The low levels of Be₂H₃¹⁰⁺ as a piece of the body-centred cubic lattice

Nuclei 1–5, of charges 4, 1, 1, 1, 4, are fixed at (0,0,1), (1,1,0), (2,2,1), (3,3,2) and (4,4,1), in units of 0.6/√3. An electron in ℝ³, at distances r₁, …, r₅ from them, has H = −½Δ − 4/r₁ − 1/r₂ − 1/r₃ − 1/r₄ − 4/r₅ in atomic units. Which levels lie below −6.48, and in what order?

Bounds are rounded outwards (lower ones down, upper ones up). Gaps come from the printed bounds.

The point group C₂h makes the sites within {1,5} and {2,4} equivalent. Its 4 symmetry sectors are named here by a function that belongs to each, about the centroid, (s) being the invariant one. The second level of (s) is called 2(s). One s orbital on each of the 5 sites spans 3×(s) and 2×(z), and the 15 p orbitals span 4×(s), 6×(z), 3×(x−y) and 2×(x²−y²).

The table gives the distances Rᵢⱼ and, from their unrounded values, the potential of the other charges Zⱼ and ⟨H⟩ (rounded up) in each nucleus's own 1s orbital.
site | to 1 | to 2 | to 3 | to 4 | to 5 | Σ Zⱼ/Rᵢⱼ | 1s energy
1 | 0 | 0.6 | 0.980 | 1.51 | 1.96 | 5.39 | −13.3
2 | 0.6 | 0 | 0.6 | 1.2 | 1.51 | 11.8 | −7.80
3 | 0.980 | 0.6 | 0 | 0.6 | 0.980 | 11.5 | −8.11

By Birman–Schwinger, the levels below −(3.6)²/2 are as many as the eigenvalues above 3.6 of Σ ZᵢPᵢₙ/n, where Zᵢ is site i's charge and Pᵢₙ projects on its shell n of Sturmians (hydrogen orbitals with exponent 3.6) in the inner product of −½Δ + 6.48. Past shell N, replacing 1/n by 0 can only lower that count, and by 1/(N+1) only raise it. The larger count is finite once 11/(N+1) < 3.6, from N = 3 on. Interval arithmetic gives these numbers of levels in each sector, and of states in all:
N | (s) | (z) | (x−y) | others | states | time
2 | ≥1 | ≥1 | ≥0 | ≥0 | ≥2 | 10 ms
3 | 2–4 | 1–4 | 0–1 | 0–1 | 3–10 | 30 ms
4 | 2–3 | 2–3 | 0–1 | 0–1 | 4–8 | 50 ms
6 | 2 | 2 | 1 | 0 | 5 | 0.1 s
So exactly 5 states, not counting spin, lie below −6.48.

Moving the exponent from 3.6 until a count changes encloses each level E.
level | N=4 (0.2 s) | N=8 (0.6 s) | N=12 (5.5 s) | functions | last gap/(−E)
1(s) | [−15.7, −11.5] | [−13.98, −13.19] | [−13.77, −13.49] | 910 | 2%
2(s) | [−10.1, −7.7] | [−9.44, −9.02] | [−9.34, −9.19] | 910 | 2%
1(z) | [−15.6, −10.8] | [−13.82, −12.91] | [−13.59, −13.27] | 910 | 2%
2(z) | [−7.95, −6.59] | [−7.45, −7.32] | [−7.415, −7.382] | 910 | 0.4%
1(x−y) | [−7.31, −6.38] | [−7.057, −7.003] | [−7.047, −7.035] | 718 | 0.2%
Of 8 pairs of levels in different sectors, these columns order 5, 7 and 7. N = 12 proves (1(s), 1(z), overlapping) < 2(s) < 2(z) < 1(x−y).

The counts are also what Lehmann's method needs. If (H−λ)(H+6.48) is negative on the span of m independent trial functions of a sector, the top m of its counted levels lie above λ. With Ritz's upper bounds, even-tempered s, p, d and f Gaussians of that symmetry give
1(s) in [−13.65448, −13.65432] and 2(s) in [−9.28223, −9.28206] (275 functions, 16 s);
1(z) in [−13.45962, −13.45944] and 2(z) in [−7.40370, −7.40344] (260 functions, 9.4 s).
Taking the better of each pair of bounds, 1(s) < 1(z) < 2(s) < 2(z) < 1(x−y).

The first excitation, to 1(z), costs between 0.194 and 0.196.

With all lengths times 0.5, N = 12 gives 1(s) in [−20.131, −20.072], 1(z) in [−17.32, −17.19], 2(s) in [−9.601, −9.510], 2(z) in [−10.1170, −10.1109] and 1(x−y) in [−9.8781, −9.8741]. So on the way 2(s) crosses 2(z) and 2(s) crosses 1(x−y).